Exactly solvable pieces for the SU(5) Heisenberg model on the J₁–J₂ pyrochlore lattice, J = (1, 1/2)

SU(5) spins, each with five colours, sit on the infinite J₁–J₂ pyrochlore lattice. Its 3D cell has four sites (A1 to A4), and A2(0,0,1) is A2 shifted by (0,0,1) cells. Each cell's 36 bonds form two symmetry classes:
class 1, J₁ = 1: A1–A2, A1–A2(0,0,1), A1–A3, A1–A3(1,0,0), A1–A4, A1–A4(0,1,0), A2–A3(1,0,0), A2–A3(0,0,−1), A2–A4(0,1,0), A2–A4(0,0,−1), A3–A4, A3–A4(−1,1,0) (first neighbours, making a connected net)
class 2, J₂ = 1/2: A1–A2(−1,0,0), A1–A2(0,−1,0), A1–A2(1,0,1), A1–A2(0,1,1), A1–A3(0,1,0), A1–A3(0,0,−1), A1–A3(1,−1,0), A1–A3(1,0,1), A1–A4(1,0,0), A1–A4(0,0,−1), A1–A4(−1,1,0), A1–A4(0,1,1), A2–A3, A2–A3(0,1,0), A2–A3(1,0,−1), A2–A3(1,−1,−1), A2–A4, A2–A4(1,0,0), A2–A4(0,1,−1), A2–A4(−1,1,−1), A3–A4(−1,0,0), A3–A4(0,1,0), A3–A4(−1,0,−1), A3–A4(0,1,1) (second neighbours, making a connected net)
H = Σ J Pᵢⱼ counts each bond once, and Pᵢⱼ swaps two sites' colours. Bound the ground-state energy per site, e.

Decimal bounds are rounded outwards (lower ones down, upper ones up). Gaps and percentages come from the printed numbers.

Let pₖ be the mean of ⟨P⟩ over class k. The classes have 3 and 6 bonds per site, so e = 3p₁ + 3p₂. An operator inequality on a small piece, averaged over its symmetry copies, constrains p₁ and p₂ in any state. Minimizing e under such constraints gives a lower bound. A piece's sites are numbered as listed. The sum C of all swaps within a set equals Σ (column − row) over the boxes of its Young diagram, which has at most five rows, and subsets' diagrams combine by the Littlewood–Richardson rule. Diagrams are given by row lengths, in the order of the C terms.

Single bonds allow −1 ≤ p₁, p₂ ≤ 1, so e ≥ −6, with the optimum p = (−1, −1).

Stars.
(a) On the six-arm star {A1, A2, A3, A4, A2(0,0,1), A3(1,0,0), A4(0,1,0)}, P₁₂+P₁₃+P₁₄+P₁₅+P₁₆+P₁₇ = C(1…7) − C(2…7) has minimum −4, at [2,2,1³] [2,2,1,1] (C = −9, −5) and [3,1⁴] [3,1³] (C = −7, −3), and next −3, for example at [2³,1] [2³] (C = −6, −3). Its six bonds of class 1 give 6p₁ ≥ −4, which the last optimum's −6 violates.
(b) On the 18-arm star {A1, A2, A3, A4, A2(−1,0,0), A2(0,−1,0), A2(0,0,1), A3(1,0,0), A3(0,1,0), A3(0,0,−1), A4(1,0,0), A4(0,1,0), A4(0,0,−1), A2(1,0,1), A2(0,1,1), A3(1,−1,0), A3(1,0,1), A4(−1,1,0), A4(0,1,1)}, the sum of the 18 swaps = C(1…19) − C(2…19) has minimum −4, at [5,5,4,4,1] [5,5,4,4] (C = 3, 7), [5³,3,1] [5³,3] (C = 5, 9), [6,4³,1] [6,4³] (C = 5, 9) and others, and next −3. Its six class-1 and twelve class-2 bonds give 6p₁ + 12p₂ ≥ −4, which the last optimum's −18 violates.
By (a) and (b), e = (1/4)(6p₁) + (1/4)(6p₁ + 12p₂) ≥ −1 − 1 = −2, now at p = (−2/3, 0).

Simplices gain nothing, as p = (−2/3, 0) still satisfies all 4 inequalities kept for these pieces, which aren't listed here.

Complete multipartite pieces.
(c) On the complete bipartite graph of 2 + 6 sites {A1, A2, A3, A4, A3(1,0,0), A3(0,0,−1), A4(0,1,0), A4(0,0,−1)}, P₁₃+P₁₄+P₁₅+P₁₆+P₁₇+P₁₈+P₂₃+P₂₄+P₂₅+P₂₆+P₂₇+P₂₈ = C(1…8) − C(3…8) − C(1,2) has minimum −6, at [2³,1,1] [2³] [1,1] (C = −10, −3, −1), [3,2,1³] [3,2,1] [1,1] (C = −7, 0, −1), [4,1⁴] [4,1,1] [1,1] (C = −4, 3, −1) and others, and next −5. Its eight class-1 and four class-2 bonds give 8p₁ + 4p₂ ≥ −6, which the last optimum's −16/3 satisfies.
They gain nothing, as p = (−2/3, 0) still satisfies all 16 inequalities kept for these pieces. The others aren't listed here.

Pieces with weighted inner bonds gain nothing, as p = (−2/3, 0) still satisfies all 158 inequalities kept for these pieces, which aren't listed here.

Trial states give upper bounds.
A group of n sites, antisymmetrized in n colours, has P = −1 inside. Between groups of n and m sites with s colours in common, ⟨P⟩ = s/(nm).
Colour {A1, A3, A4, A2(0,0,1)} with 1,2,3,4, {A2, A1(0,0,−1), A3(0,0,−1), A4(0,0,−1)} with 1,2,4,5 and {A1(0,0,1), A3(0,0,1), A4(0,0,1), A2(0,0,2)} with 1,2,3,5, and repeat by (1,0,0), (1,−1,1) and (0,1,2). Then p₁ = (18 × (−1) + 15 × 3/16 + 3 × 1/4)/36 = −77/192 and p₂ = (60 × 3/16 + 12 × 1/4)/72 = 19/96, so e ≤ −39/64 < −0.6093.
Colour {A1, A3, A4, A1(0,0,1), A2(0,0,1)} with 1,2,3,4,5, {A2, A1(0,0,−1), A3(0,0,−1), A4(0,0,−1), A2(−1,0,−1)} with 1,2,3,4,5 and {A3(0,0,1), A4(0,0,1)} with 1,2, and repeat by (1,0,0), (1,−1,1) and (0,1,2). Then p₁ = (15 × (−1) + 21 × 1/5)/36 = −3/10 and p₂ = (4 × (−1) + 67 × 1/5 + 1/2)/72 = 11/80, so e ≤ −39/80 = −0.4875.
Random colours have e = 6/5, and the first state gains 579/320 on that.

Each row keeps the pieces above it, except in the last column. Gaps run from the exact fractions above to the −39/64 of the first state, relative to that gain.
pieces added | inequalities kept for these pieces (the strongest for each left side) | e ≥ | gap | e ≥ from these and single bonds
single bonds | 4 | −6.0000 | 298% | −6.0000
stars | 4 | −2.0000 | 77% | −2.0000
simplices | 4 | −2.0000 | 77% | −6.0000
complete multipartite pieces | 16 | −2.0000 | 77% | −3.0000
pieces with weighted inner bonds | 158 | −2.0000 | 77% | −3.3334
The last column also rests on:
  4p₁ + 8p₂ ≥ −6, from equal weights on the complete bipartite graph of 2 + 6 sites {A1, A2, A3, A4, A3(0,1,0), A3(0,0,−1), A4(1,0,0), A4(0,0,−1)}
  p₁ + 6p₂ ≥ −5, from weights 1 (1–3, 1–4, 1–5, 1–6, 2–3, 2–4, 2–5, 2–6) and −1 (1–2) on the 6-site piece {A1, A2, A3, A4, A3(0,1,0), A4(1,0,0)}
  21p₁ + 18p₂ ≥ −21, from weights 3 (1–4, 1–5, 1–6, 1–7, 2–4, 2–5, 2–6, 2–7, 3–4, 3–5, 3–6, 3–7) and 1 (1–2, 1–3, 2–3) on the 7-site piece {A1, A2, A3(1,0,0), A4, A4(1,0,0), A4(0,1,0), A4(0,0,−1)}
  for complete multipartite pieces, e = (1/4)(8p₁ + 4p₂) + (1/4)(4p₁ + 8p₂) ≥ −3/2 − 3/2 = −3
  for pieces with weighted inner bonds, e = (1/12)(p₁ + 6p₂) + (5/36)(21p₁ + 18p₂) ≥ −5/12 − 35/12 = −10/3
Of the inequalities kept in all rows together, 176 aren't printed above, as no bound in the table needs them.

So −2.0000 ≤ e ≤ −0.6093. The first state leaves slack 51/32 in (a) and 127/32 in (b). Multiplied by 1/4 and 1/4, that is 29% and 71% of the gap of 89/64. With e ≤ −39/64, single bonds and the lettered inequalities force −0.667 ≤ p₁ ≤ 0.261; −0.464 ≤ p₂ ≤ 0.464.

With unweighted pieces alone, the bound depends on the number of colours as follows:
colours | inequalities that decide | e ≥
2 | 3p₂ ≥ 0 (triangle); 12p₁ + 6p₂ ≥ 3 (complete multipartite graph of 1 + 2 + 2 + 2 sites) | 3/4
3 | 6p₁ ≥ −2 (six-arm star); 6p₁ + 12p₂ ≥ −2 (18-arm star) | −1
4 | 6p₁ ≥ −3 (six-arm star); 6p₁ + 12p₂ ≥ −3 (18-arm star) | −3/2
5 | 6p₁ ≥ −4 (six-arm star); 6p₁ + 12p₂ ≥ −4 (18-arm star) | −2
6 | 6p₁ ≥ −5 (six-arm star); 6p₁ + 12p₂ ≥ −5 (18-arm star) | −5/2
8 | p₁ ≥ −1 (bond); 6p₁ + 12p₂ ≥ −7 (18-arm star) | −13/4